Replacing the long-range repulsion in the cation of acrylamide by a short-range lower bound

The neutral parent is C₃H₅NO, with the SMILES C=CC(N)=O. Its five heavy atoms, numbered in that order, have one π orbital each, and the four bonds are 1–2–3–4 and 3–5. The Hamiltonian is H = −t Σ hᵢⱼ + Σ εᵢnᵢ + U Σ nᵢ↑nᵢ↓ + Σ Vᵢⱼ(nᵢ − zᵢ)(nⱼ − zⱼ), where hᵢⱼ = Σσ (c†ᵢσ cⱼσ + h.c.) hops along a bond. Here t = 2.4 eV and U = 11.26 eV. The site energy εᵢ is −10 eV on nitrogen 4, −4 eV on oxygen 5, and 0 elsewhere. The core charge zᵢ is 2 on atom 4, and 1 elsewhere. The geometry is idealized as flat, with bonds of 1.4 Å and 120° angles; 1–2–3–5 is trans. The last sum has each pair of atoms once. At r Å apart, Vᵢⱼ is Ohno's form U/√(1 + (Ur/14.4)²) rounded to 0.01 eV, which at the shortest distances gives 7.59 eV at 1.40 Å, 5.25 eV at 2.425 Å and 4.68 eV at 2.80 Å.

E₀ is the lowest energy of this finite Pariser–Parr–Pople model with five π electrons. How much of the repulsion can a short-range model keep, while staying below it as an operator?

Bounds are rounded outwards (lower ones down, upper ones up), and the uniform repulsion W is rounded down. Errors come from the printed numbers.

Up to one-body terms the repulsion is ½Σᵢⱼ Vᵢⱼnᵢnⱼ, with Vᵢᵢ = U. Its rows are:
atom 1: 11.26, 7.59, 5.25, 4.68, 3.67
atom 2: 7.59, 11.26, 7.59, 5.25, 5.25
atom 3: 5.25, 7.59, 11.26, 7.59, 7.59
atom 4: 4.68, 5.25, 7.59, 11.26, 5.25
atom 5: 3.67, 5.25, 7.59, 5.25, 11.26

Put xᵢ = nᵢ − ρᵢ, with ρ = (0.82, 1.04, 0.86, 1.22, 1.06) rounded from the density of H's numerical ground state and adjusted so that Σxᵢ = 0; all eigenvalues below are on such neutral vectors. If V − W is positive semidefinite on them, dropping ½x·(V − W)x can only lower the energy. This is Onsager's argument, and it leaves the repulsion W and a one-body potential. The simpler model's ground state, tried in the full H, also gives an upper bound. A uniform on-site W can be as large as V's least eigenvalue, 2.167 eV, whose charge pattern is (0.29, −0.51, 0.73, −0.29, −0.22). With W = 2.16 eV, the dropped term's mean in H's numerical ground state is spread over V's eigenvectors as follows.

eigenvalue v | ⟨x²⟩ along it | ½(v − 2.16)⟨x²⟩
2.167 | 0.6649 | 0.002
3.983 | 0.5126 | 0.467
6.010 | 0.2854 | 0.549
8.996 | 0.1244 | 0.425

A small semidefinite program then chooses, for each of two ranges, a W that is positive semidefinite on neutral vectors and makes that mean nearly least, and V − W ⪰ 0 is checked exactly after rounding. The table has each entry where some W isn't 0.

atom or pair | V | W on-site | W up to one bond
1 | 11.26 | 3.17 | 8.06
2 | 11.26 | 2.44 | 6.36
3 | 11.26 | 0.57 | 3.52
4 | 11.26 | 4.89 | 5.07
5 | 11.26 | 6.40 | 5.40
1–2 | 7.59 | 0 | 3.89
2–3 | 7.59 | 0 | 1.29
3–4 | 7.59 | 0 | 0.80
3–5 | 7.59 | 0 | 1.01

Each interacting model's energy is certified by Cholesky factorization in every spin sector, in about 0.01 s. The best determinant found gives −22.753 eV, which is 0.525 eV above the last row's upper bound. Errors are measured from that bound, as shares of this correlation energy.

W | largest eigenvalue of V − W | dropped term's mean in H's state | Σ⟨nᵢ↑nᵢ↓⟩ in the simpler model | E₀ ≥ | E₀ ≤ | lower bound's error
none (Hartree) | 9.00 | 3.158 | 1.46 | −27.696 | −20.819 | 842%
uniform on-site | 6.84 | 1.443 | 1.32 | −25.130 | −21.649 | 353%
on-site | 5.63 | 0.787 | 0.96 | −24.221 | −23.024 | 180%
up to one bond | 1.19 | 0.202 | 0.86 | −23.491 | −23.268 | 41%
all of V | 0.00 | 0.000 | 0.84 | −23.279 | −23.278 | –

Cutting V off in the fluctuations x, while keeping the one-body potential, isn't safe. Taking U alone or U and the bonds' Vᵢⱼ as W leaves least eigenvalues of −9.09 and −8.38 eV in V − W, and gives energies of about −19.049 and −23.397 eV, the first of which is above E₀.